Two electrons in a prolate quantum dot

Two electrons in a trap with frequencies 1.5, 1.5 and 1 have the relative Hamiltonian H = p² + ¼[2.25(x² + y²) + z²] + λ/r on ℝ³, in oscillator units, with λ = 4. E₁ ≤ E₂ ≤ … are its singlet levels that are odd in z, with angular momentum 3 about that axis.

Bounds, including ρ, are rounded outwards (lower ones down, upper ones up). Gaps come from the printed numbers.

At λ = 0, the levels (i + ½) + 1.5(j + 1), with i odd and j = 3, 5, …, begin with 7.5 at (1, 3), 9.5 at (3, 3), 10.5 at (1, 5), 11.5 at (5, 3) and 12.5 at (3, 5). The tangent 4/r ≥ 6/3.04 − 2r²/3.04³ takes 0.2848 off each squared trap frequency, leaving modes 0.8457 and 1.4019. So E₁ ≥ 8.849 from 1.9737 + 1.5 × 0.8457 + 4 × 1.4019 and E₂ ≥ 10.541 from 1.9737 + 3.5 × 0.8457 + 4 × 1.4019.

Trial functions are rᵏ Y(l, m = 3) exp(−0.3r²), with θ the angle from the z axis and |l| ≤ k ≤ D. H sends rᵏ to [l(l + 1) − k(k + 1)]rᵏ⁻² + λrᵏ⁻¹ + (1.2k + 1.8)rᵏ + (0.2025 − 0.3125 cos²θ)rᵏ⁺², and between l = 4, 6 and 8, cos²θ has diagonal 3/11, 13/33, 25/57 and couplings √(48/1573) and √(88/1989).

Levels rise with λ, and if Eₙ₊₁ ≥ ρ, a state with mean η < ρ and variance σ² proves Eₙ ≥ η − σ²/(ρ − η). So start from E₅ ≥ 12.5, and raise λ while the Ritz value of E₄ (D = 28) stays under that.
λ | Ritz values just below η | η − σ²/(ρ − η) | from here on
3.4 | 8.74, 10.56, 11.65 | 12.4565 − (8.9×10⁻¹⁴)/(12.5 − 12.4565) | E₄ ≥ 12.456

At λ = 4, take ρ = 12.456. On the lowest three Ritz vectors, each negative eigenvalue μ of H − ρ against (H − ρ)² gives one of Lehmann's lower bounds ρ + 1/μ, from E₃ down. E₁'s gap is relative to its Coulomb shift 1.45.
D | functions | E₃ | E₂ | E₁ | σ² for E₁ | gap | time
6 | 4 | [10.70, 12.10] | [10.22, 11.03] | [8.932, 8.960] | 0.047 | 1.9% | 6 ms
8 | 9 | [11.70, 11.88] | [10.699, 10.772] | [8.9484, 8.9496] | 0.0035 | 0.083% | 8 ms
12 | 25 | [11.84935, 11.85023] | [10.74191, 10.74238] | [8.9490073, 8.9490090] | 5.9×10⁻⁶ | 0.00012% | 20 ms
16 | 49 | [11.8501617, 11.8501630] | [10.74228277, 10.74228353] | [8.949008471, 8.949008473] | 4.5×10⁻⁹ | 1.4×10⁻⁷% | 30 ms
For E₁ alone, ρ = 10.541 would have served too. E₁'s trial state has weights 0.9340, 0.0634, 0.0025 in l = 4, 6, 8, and under 0.0001 in each other l.